A sum of squares for a Heisenberg magnet on an open chain of six sites

Site i has spin sᵢ and spin vector Sᵢ (ħ = 1). Enclose the lowest eigenvalue E₀ of
  (a) H = 2S₁·S₂ + S₂·S₃ + S₃·S₄ + S₄·S₅ + 2S₅·S₆, with all spins 1/2
  (b) H = S₁·S₂ + 5S₂·S₃ + S₃·S₄ + 5S₄·S₅ + S₅·S₆, with all spins 1/2

Bounds are rounded outwards (lower ones down, upper ones up). Percentages come from the rounded numbers as printed.

(a) The aim is to write the energy as a constant plus squares A†A, whose means cannot be negative. Write [i j] for 4Sᵢ·Sⱼ. For spins ½, [i j]² = 3 − 2[i j] and [i j][j k] + [j k][i j] = 2[i k]. H is unchanged by the site permutation (1 6)(2 5)(3 4). Average the ground state over the group that this generates, and write ≃ between operators that then have equal means. Let K = 4H ≃ 4[1 2] + 2[2 3] + [3 4], and take
  A₁ = 1 − [1 3]
    A₁² = 4 − 4[1 3]
  A₂ = 7 + [4 5] + 2[5 6]
    A₂² = 64 + 12[4 5] + 20[5 6] + 4[4 6] ≃ 64 + 12[2 3] + 20[1 2] + 4[1 3]
Let W = A₁² + A₂², and compare it with the energy term by term:
operator | coefficient in W | in 6K
[1 2] | 20 | 24
[2 3] | 12 | 12
[3 4] | 0 | 6
[1 3] | −4 + 4 = 0 | 0
1 | 4 + 64 = 68 | 0
So 6K ≃ W − 68 + 4[1 2] + 6[3 4]. As ⟨W⟩ ≥ 0 and each bracket is −3 or 1, 4E₀ ≥ (−68 − 12 − 18)/6 = −49/3 ≥ −16.3334.

For an upper bound, take 4a − b − c, where a = (1,2)(3,4)(5,6), b = (1,2)(3,6)(4,5), c = (1,4)(2,3)(5,6) are products of singlets (↑↓ − ↓↑)/√2. Between two of them, Sᵢ·Sⱼ is −3/4 or 3/4 times the overlap if their bonds link i to j in an odd or even number of steps, and otherwise 0. So
  ⟨a|H|a⟩ = (3/4)(−2 − 1 − 2) = −15/4
  ⟨a|b⟩ = −1/2, ⟨a|H|b⟩ = (−3/8)(−2 − 1 − 1 − 2) = 9/4
  ⟨a|c⟩ = −1/2, ⟨a|H|c⟩ = (−3/8)(−2 − 1 − 1 − 2) = 9/4
  ⟨b|H|b⟩ = (3/4)(−2 − 1) = −9/4
  ⟨b|c⟩ = 1/4, ⟨b|H|c⟩ = (3/16)(−2 − 1 − 1 − 1 − 2) = −21/16
  ⟨c|H|c⟩ = (3/4)(−1 − 2) = −9/4
and ⟨H⟩ = [16·(−15/4) − 8·(9/4) − 8·(9/4) − 9/4 + 2·(−21/16) − 9/4]/[16 − 8·(−1/2) − 8·(−1/2) + 1 + 2·(1/4) + 1] = −825/212 ≤ −3.8915.

Hence −4.0834 ≤ E₀ ≤ −3.8915, a gap of 4.9% of the trial energy's depth below the spectrum's mean (at 0). Numerically (uncertified) E₀ ≈ −3.8972, so the lower bound has 97% of the slack.

(b) Average as before. Let K = 4H ≃ 2[1 2] + 10[2 3] + [3 4], and take
  A₁ = 12 − [1 3] + 4[2 3] + 2[3 4]
    A₁² = 207 − 26[1 3] + 64[2 3] + 40[3 4] − 8[1 2] − 4[1 4] + 16[2 4]
  A₂ = 12 + [1 2] + 4[2 3]
    A₂² = 195 + 22[1 2] + 64[2 3] + 8[1 3]
Let W = A₁² + 4A₂²:
operator | in W | in 40K
[1 2] | −8 + 4·22 = 80 | 80
[2 3] | 64 + 4·64 = 320 | 400
[3 4] | 40 | 40
[1 3] | −26 + 4·8 = 6 | 0
[1 4] | −4 | 0
[2 4] | 16 | 0
1 | 207 + 4·195 = 987 | 0
So 40K ≃ W − 987 + 80[2 3] − 6[1 3] + 4[1 4] − 16[2 4]. Thus 4E₀ ≥ (−987 − 240 − 6 − 12 − 16)/40 = −31.525.

For an upper bound, take −a + 5b, where a = (1,2)(3,6)(4,5), b = (1,6)(2,3)(4,5). So
  ⟨a|H|a⟩ = (3/4)(−1 − 5) = −9/2
  ⟨a|b⟩ = −1/2, ⟨a|H|b⟩ = (−3/8)(−1 − 5 − 5) = 33/8
  ⟨b|H|b⟩ = (3/4)(−5 − 5) = −15/2
and ⟨H⟩ = [−9/2 − 10·(33/8) + 25·(−15/2)]/[1 − 10·(−1/2) + 25] = −933/124 ≤ −7.5241.

Hence −7.8813 ≤ E₀ ≤ −7.5241, a gap of 4.7% of the trial energy's depth below the spectrum's mean (at 0). Numerically E₀ ≈ −7.6138, so the lower bound has 75% of the slack.